Ternary alloy on the star lattice: how to share the energy among clusters

The infinite star lattice has sites (0,−5), (−5,0), (5,0), (3,1), (1,3), (0,5), repeated with periods (4,4) and (−4,8), with metric R² = x² + xy + y². Each site holds an atom X, Y or Z. An X or Y has the energy −μ, and a pair of them has V, labelled by its symmetry class and species. Z has no energy.

class | R² | example | pairs per site
1 | 3 | (5,0) to (3,1) | 1
2 | 4 | (3,1) to (1,3) | 1/2

Bound the ground-state energy per site, E₀, for (V₁_XX, V₁_YY, V₁_XY, V₂_XX, V₂_YY, V₂_XY, μ_X, μ_Y) = (4, 3, −1, −2, 1, 1, 1, 3), (10, 1, 3, −3, 3, −6, 6, 1) and (4, 4, 2, −4, 2, 3, 5, 6).

With θ and P the fractions of sites and of ordered pairs that hold those species, the energy per site is E = V₁_XX P₁_XX + V₁_YY P₁_YY + 2V₁_XY P₁_XY + (1/2)V₂_XX P₂_XX + (1/2)V₂_YY P₂_YY + V₂_XY P₂_XY − μ_X θ_X − μ_Y θ_Y. If a cluster's energy ε averages to E over its symmetry images, then E₀ ≥ min ε. Equal shares divide each coefficient by the number of such terms in the cluster. Optimized shares, from a linear program, move weight between terms that are congruent under the lattice's symmetries. Consistent marginals also allow differences of congruent products that are not in H, which average to zero too. Every bound is checked exactly on all states. The clusters need not be nested, and a site's letter also stands for its value.

sites | cluster | terms in θ_X, θ_Y, P₁_XX, P₁_YY, P₁_XY, P₂_XX, P₂_YY, P₂_XY | states up to symmetry
4 | a (4,−1), b (5,0), c (3,1), d (1,3) | 4, 4, 3, 3, 6, 1, 1, 2 | 54
6 | a (4,−1), b (5,0), c (3,1), d (1,3), e (−1,4), f (0,5) | 6, 6, 6, 6, 12, 1, 1, 2 | 216

For (4, 3, −1, −2, 1, 1, 1, 3), take species Y where x ≡ 3 mod 4; species X for 0; otherwise species Z (6-site cell). Its moments (θ_X, θ_Y, P₁_XX, P₁_YY, P₁_XY, P₂_XX, P₂_YY, P₂_XY) are (1/3, 1/3, 0, 0, 1/6, 1/3, 0, 0), so E₀ ≤ −2. The table gives a lowest state of each cluster under equal shares, and its lower bounds. Gaps, in brackets, are relative to the ordering energy (a uniformly random configuration’s energy minus this one’s), −13/18 + 2 = 23/18. Consistent marginals gain nothing over optimized shares on these clusters.

sites | lowest state | equal | optimized
4 | YYXX | −8/3 (52%) | −2
6 | YYXXYY | −3 (78%) | −2

So E₀ = −2. On 4 sites equal shares pick YYXX, which, averaged over the cluster's symmetries, gives ⟨aˣ⟩ = 0 but ⟨dˣ⟩ = 1 (aˣ is 1 if a holds X, and otherwise 0), although these are congruent.

For (10, 1, 3, −3, 3, −6, 6, 1), take species Y where y ≡ 3 mod 4; species X for 1; otherwise species Z (6-site cell). Its moments are (1/3, 1/3, 0, 0, 1/6, 0, 0, 1/3), so E₀ ≤ −10/3. Gaps, in brackets, are relative to the ordering energy, −10/9 + 10/3 = 20/9. Consistent marginals gain nothing over optimized shares on these clusters.

sites | lowest state | equal | optimized
4 | ZXYX | −21/4 (86%) | −10/3
6 | ZZXYZX | −14/3 (60%) | −10/3

So E₀ = −10/3.

For (4, 4, 2, −4, 2, 3, 5, 6), take the structure found for (4, 3, −1, −2, 1, 1, 1, 3). Its moments are (1/3, 1/3, 0, 0, 1/6, 1/3, 0, 0), so E₀ ≤ −11/3. Gaps, in brackets, are relative to the ordering energy, −19/9 + 11/3 = 14/9. Consistent marginals gain nothing over optimized shares on these clusters.

sites | lowest state | equal | optimized
4 | ZYXX | −16/3 (107%) | −11/3
6 | ZYXXZY | −5 (86%) | −11/3

So E₀ = −11/3.

The linear programs took 0.06 s on 4 sites and 0.09 s on 6 sites.